A two-dimensional donor near a hard hyperbolic hollow

Let r₁ and r₂ be the distances from z = −0.25 and z = 0.25 on the axis. An electron is kept to r₁ − r₂ > 0.125, with ψ = 0 on the boundary and H = −½∇² − 1/r₂, in effective atomic units. Enclose E, the lowest level that is even in y, in the continuum (y, z) plane.

Bounds are rounded outwards (lower ones down, upper ones up), as are the least and greatest ratios before they are added. Gaps come from the printed numbers.

Removing the wall gives E ≥ −2.

With ξ, η = (r₁ ± r₂)/0.5 and ψ = f(ξ)g(η), 2r₁r₂(H − ε)ψ/ψ = α(ξ) + β(η), where
  αf = (1 − ξ²)f″ − ξf′ − (0.125εξ² + ½ξ)f,
  βg = (η² − 1)g″ + ηg′ + (0.125εη² − ½η)g.
For positive f and g that vanish at the wall, min α + min β ≥ 0 proves E ≥ ε, and max α + max β ≤ 0 proves E ≤ ε, since (H − ε)ψ/ψ then has one sign (Barta). Write ε = −p²/0.125. Put t = (ξ − 1)/(ξ + 1) in f and η = 1 − 0.75t in g, with derivatives in t from now on. The form f = e^(−pξ)(ξ + 1)^σ u(t), with σ = 0.25/p − 0.5, keeps α bounded. When a quotient's numerator and denominator are expanded in t^j(1 − t)^(n − j), it is a weighted mean of the ratios of their coefficients.

At p = 0.177:
  62658αu = −(62658t − 125316t² + 62658t³)u″ − (31329 − 55335.864t − 20355t²)u′ − (46861.021518 + 23579t)u,
  u = 8 + 3t,
  α = (−468875.172144 − 163207.472554t − 9672t²)/[62658(8 + 3t)],
  with ratios −468875.172144/501264 ≈ −0.9354, −1100957.816842/1190502 ≈ −0.9248, −641754.644698/689238 ≈ −0.9311.
  6βg = −(16t − 6t²)g″ − (8 − 6t)g′ − (3.187974 − 2.531961t + 0.105735375t²)g, and a finite β needs g″(1) = −(1/5)g′(1),
  g = (1 − t)(89 − 10t + t²) = 89 − 99t + 11t² − t³,
  β = (508.270314 − 72.775731t + 16.081967625t² + 3.58931475t³ − 0.105735375t⁴)/[6(89 − 10t + t²)],
  with ratios 508.270314/534 ≈ 0.9518, 1960.305525/2076 ≈ 0.9443, 2847.376658625/3030 ≈ 0.9397, 1850.507313/1968 ≈ 0.9403, 455.06013/480 ≈ 0.9480.
Since −0.936 + 0.939 > 0, E ≥ −0.25064.

At p = 0.174:
  7569αu = −(7569t − 15138t² + 7569t³)u″ − (3784.5 − 6225.024t − 2827.5t²)u′ − (5783.584956 + 3097t)u,
  u = 5 + 2t,
  α = (−36486.92478 − 14602.121912t − 539t²)/[7569(5 + 2t)],
  with ratios −36486.92478/37845 ≈ −0.9641, −87575.971472/90828 ≈ −0.9642, −51628.046692/52983 ≈ −0.9744.
  6βg = −(16t − 6t²)g″ − (8 − 6t)g′ − (3.181656 − 2.522484t + 0.1021815t²)g,
  g = (1 − t)(67 − 8t + t²) = 67 − 75t + 9t² − t³,
  β = (386.829048 − 87.540324t + 23.7923115t² + 3.339936t³ − 0.1021815t⁴)/[6(67 − 8t + t²)],
  with ratios 386.829048/402 ≈ 0.9623, 1459.775868/1560 ≈ 0.9358, 2082.1456275/2274 ≈ 0.9156, 1335.619779/1476 ≈ 0.9049, 326.31879/360 ≈ 0.9064.
Since −0.964 + 0.963 < 0, E ≤ −0.24220.

Polynomials fitted to flatten α and β do better, and are checked exactly. Numerical solutions guide the fits and each ε. The ranges are taken at ε ≈ E, and gaps are relative to the free level's binding 2.
degree | range of α | range of β | lower | upper | relative gap | seconds
2 | 4.8e-4 | 0.15 | −0.254 | −0.218 | 0.018 | 0.1
3 | 9.3e-5 | 0.0080 | −0.2472 | −0.2453 | 9.5e-4 | 0.1
4 | 2.6e-5 | 0.0014 | −0.24648 | −0.24615 | 1.7e-4 | 0.1
6 | 2.5e-6 | 2.2e-5 | −0.2463244 | −0.2463185 | 3.0e-6 | 0.1
8 | 3.2e-7 | 3.5e-7 | −0.24632153 | −0.24632137 | 8.0e-8 | 0.1
α and β approach the separation constants −0.9490 and 0.9490 (uncertified).

Scaling the wall and both foci together:
nucleus's z | lower | upper
0.175 | −0.2132 | −0.2131
0.225 | −0.2331 | −0.2330
0.25 | −0.2464 | −0.2463
0.35 | −0.3412 | −0.3411